The head of the 3 ← 0 band of ⁶⁵Cu⁷⁹Br

For the ¹Σ⁺ state of ⁶⁵Cu⁷⁹Br, let ρ = r/(2.223 Å) > 0 be the scaled bond length and z = 1 − 1/ρ. At rotational quantum number J, in cm⁻¹,

H_J = 0.09577(−d²/dρ² + J(J + 1)/ρ²) + V, V = 222300z² − 248000z³ − 75000z⁴ − 557000z⁵ + 11000000z⁶.

The constant B = 0.09577 belongs to the reduced mass 35.621 u. V was fitted to CCSD(T)/def2-TZVPP energies from 2.02 to 2.53 Å (rms error 0.6 cm⁻¹ about its unrounded minimum) and made to keep a single well outside that range; the rounded numbers define H_J.

Its eigenvalues are E(v, J), v = 0, 1, …. The R branch has lines R(J) = E(3, J + 1) − E(0, J). Find a J at which they stop rising and turn back, and prove it. All claims are about this model, not about experiment.

Bounds, including derived ones, are rounded outwards (lower ones down, upper ones up). Widths come from the rounded bounds, not all of which are printed.

An uncertified grid solution has rotational constants B₀ = 0.095570 and B₃ = 0.094367. With m = J + 1 the lines are then near 865.19 + 0.189937m − 0.001203m², highest at J ≈ 77.9. The centrifugal term −4Dm³, with D = 0.09577²/222300 = 4.13×10⁻⁸, moves this to 76.7, and the grid's own lines peak at J = 77. A proof needs opposite signs for

R(77) − R(76) = E(3, 78) − E(3, 77) − E(0, 77) + E(0, 76),
R(78) − R(77) = E(3, 79) − E(3, 78) − E(0, 78) + E(0, 77).

Upper bounds alone decide neither. Sharp lower bounds up to v = 3 need a rough one on v = 4. Sturm's theorem gives V ≥ 185000(z − 0.0012)² − 2 on z < 1. This Kratzer potential has the exact levels 185000·0.9988²·(1 − g/n²) − 2, with g = 185000/0.09577 = 1931711.39 and n = v + ½ + √(g + (J + ½)²). Hence E(4, 76) ≥ 1739.3 (n = 1396.463951), E(4, 77) ≥ 1753.8 (n = 1396.519268), E(4, 78) ≥ 1768.5 (n = 1396.575300) and E(4, 79) ≥ 1783.3 (n = 1396.632049).

At J = 78, the 4 functions ρ^(1511.4 + k) exp(−1500ρ), k = 0, 1, 2, 3, have Ritz values θ = 733.0439, 1020.7220, 1306.7322, 1591.1279, rounded up. The residuals (H − θᵢ)φᵢ of the Ritz vectors have the Gram matrix

G ≈ [1.22559, −7.90877, 0.0434511, 1.03513; −7.90877, 51.7455, −9.07094, 1.16173; 0.0434511, −9.07094, 134.975, −29.0373; 1.03513, 1.16173, −29.0373, 264.232].

The distances to 1768.5 are d = 1035.46, 747.778, 461.768, 177.372. Lehmann's lower bounds are the eigenvalues of the matrix form of Temple's formula,

θᵢδᵢⱼ − Gᵢⱼ/√(dᵢdⱼ) ≈ [733.0427, 0.0090, −0.0001, −0.0024; 0.0090, 1020.6527, 0.0154, −0.0032; −0.0001, 0.0154, 1306.4398, 0.1015; −0.0024, −0.0032, 0.1015, 1589.6382],

namely E(0, 78) ≥ 733.0426, E(1, 78) ≥ 1020.6527, E(2, 78) ≥ 1306.4397 and E(3, 78) ≥ 1589.6382.

The table's first two rows take their upper bounds from ρ^1511.4 to ρ^1514.4, times exp(−1500ρ), and each later row adds one power at either end. Widths of enclosures are relative to 2B = 0.19154, the spacing of lines near the band's origin. Bounds that are not printed are kept to 7 decimals. Lehmann's times leave out optimizing the Kratzer potential and the exponents.

lower bounds | width of E(0, 78) | width of E(3, 78) | R(77) − R(76) | R(78) − R(77) | time
Kratzer | 8400% | 44200% | [−101, 101] | [−101, 101] | 200 ms
Lehmann, 4 functions | 0.68% | 778% | [−1.5, 1.5] | [−1.5, 1.5] | 30 ms
Lehmann, 6 functions | 0.0014% | 769% | [−1.5, 1.5] | [−1.5, 1.5] | 30 ms
Lehmann, 8 functions | 5.2×10⁻⁵% | 0.85% | [−0.0011, 0.0023] | [−0.0035, −0.0002] | 30 ms
Lehmann, 10 functions | 5.2×10⁻⁵% | 0.0048% | [0.000616, 0.000634] | [−0.001865, −0.001844] | 40 ms
Lehmann, 12 functions | 5.2×10⁻⁵% | 0.00047% | [0.0006245, 0.0006264] | [−0.0018545, −0.0018525] | 40 ms

Both signs are first decided with 10 functions. The last row gives

J | E(0, J) | E(3, J + 1) | R(J)
76 | [703.5698424, 703.5698425] | [1576.1768286, 1576.1768294] | [872.6069861, 872.6069870]
77 | [718.2122292, 718.2122293] | [1590.8198408, 1590.8198417] | [872.6076115, 872.6076125]
78 | [733.0427790, 733.0427791] | [1605.6485371, 1605.6485380] | [872.605758, 872.605759]

So the R branch of ⁶⁵Cu⁷⁹Br turns back at J = 77, about 7.42 cm⁻¹ above the band's origin. The rigid estimate 77.9 is 1 line too late, and the corrected one, 76.7, names the right line.

Gaps and ratios use the printed bounds unless stated. Intermediate decimals and uncertified values are each rounded from full precision.